Spectral gap of a quantum graph with 14 vertices and 14 wires

The wires are AB, BE, EF, EG, FN, HI, HJ, HK, IL of length 1; AI, AM, BC, BD, FH of length 3. The Hamiltonian is −d²/dx², with ψ continuous and outgoing slopes that add up to zero at each vertex, so λ₁ = 0. Bound the gap λ₂. How far does it rise when two vertices are merged?

Bounds are rounded outwards (lower ones down, upper ones up). Percentages and ratios come from the printed bounds.

Cutting AM, BC, BD, EG, FN, HJ, HK or IL disconnects the graph, so rearrangement compares it only with an interval of the same length 24 (Nicaise): λ₂ ≥ π²/576 ≥ 0.0171.

From above, take ψ linear on each wire, with A = −3, B = −6, C = −11, D = −11, E = −2, F = 2, G = −2, H = 11, I = 10, J = 12, K = 12, L = 10, M = −6, N = 2.

wire | ℓ | ∫ψ′² | ∫ψ | ∫ψ²
AB | 1 | 9 | −9/2 | 21
AI | 3 | 169/3 | 21/2 | 79
AM | 3 | 3 | −27/2 | 63
BC | 3 | 25/3 | −51/2 | 223
BD | 3 | 25/3 | −51/2 | 223
BE | 1 | 16 | −4 | 52/3
EF | 1 | 16 | 0 | 4/3
EG | 1 | 0 | −2 | 4
FH | 3 | 27 | 39/2 | 147
FN | 1 | 0 | 2 | 4
HI | 1 | 1 | 21/2 | 331/3
HJ | 1 | 1 | 23/2 | 397/3
HK | 1 | 1 | 23/2 | 397/3
IL | 1 | 0 | 10 | 100
all | 24 | 147 | 1/2 | 3773/3

With its mean removed, λ₂ ≤ 147/(3773/3 − (1/2)²/24) = 1568/13415 ≤ 0.1169.

On all such functions, ∫ψ′² − 0.114∫ψ² has the diagonal (1.401, 2.363, 0.2193, 0.2193, 2.886, 2.143, 0.962, 3.105, 2.143, 0.962, 0.962, 0.962, 0.2193, 0.962) and the off-diagonals −1.019 for ℓ = 1 and −0.3903 for ℓ = 3. Of its pivots 1.40, 1.62, 0.125, 0.055, −1.59, 2.80, 1.46, 3.05, 1.89, 0.568, 0.295, 0.076, 0.106, 0.231, one is negative, so these functions' gap exceeds 0.114. The rest of a general ψ vanishes at the vertices, adds its energy without a cross term, and costs at least π²/9. By Cauchy–Schwarz, 1/λ₂ ≤ 1/0.114 + 9/π², so λ₂ ≥ 0.1032. Dividing the wires into equal elements, the same two arguments give:

length | nodes | lower | upper | width/upper | time
1 | 24 | 0.1099 | 0.1112 | 1.2% | 2 ms
1/2 | 48 | 0.11007 | 0.11039 | 0.29% | 3 ms
1/4 | 96 | 0.110119 | 0.110197 | 0.071% | 7 ms
1/8 | 192 | 0.110129 | 0.110149 | 0.018% | 30 ms

On a wire of length ℓ, a solution of energy k² is fixed by its end values, which allows an exact count. The number of levels below k² is Σ⌊kℓ/π⌋ plus the number of negative Gaussian pivots of the vertex matrix with diagonal Σ cot kℓ and off-diagonals −1/sin kℓ.

Here every kℓ is below π, so only the pivots count.

k | pivots, A to N | count
0.33186 | 4.20, 4.86, 0.356, 0.116, −11.1, 7.30, 3.65, 9.15, 5.62, 1.71, 0.874, 0.153, 0.256, 0.0013 | 1
0.33187 | 4.20, 4.86, 0.356, 0.115, −11.1, 7.30, 3.65, 9.15, 5.62, 1.71, 0.874, 0.153, 0.256, −0.0034 | 2

The count alone gives 0.1101310 ≤ λ₂ ≤ 0.1101377, and its lower bound is 6.4 times the first one.

Merging is one constraint, so the new gap lies between λ₂ and λ₃. The same count gives λ₃ ≤ 0.1744, and is repeated for seven of the 91 pairs, starting where the trial ψ differs most.

merged | trial ψ at its vertices | new λ₂ ≥ | new λ₂ ≤ | change of midpoint
C with J | −11, 12 | 0.16258 | 0.16259 | +48%
K with M | 12, −6 | 0.13051 | 0.13052 | +19%
G with K | −2, 12 | 0.14154 | 0.14155 | +29%
F with J | 2, 12 | 0.12792 | 0.12793 | +16%
B with N | −6, 2 | 0.12612 | 0.12613 | +15%
B with E | −6, −2 | 0.11980 | 0.11981 | +8.8%
K with L | 12, 10 | 0.11081 | 0.11082 | +0.62%

Among these, the largest rise is 48%, for C with J.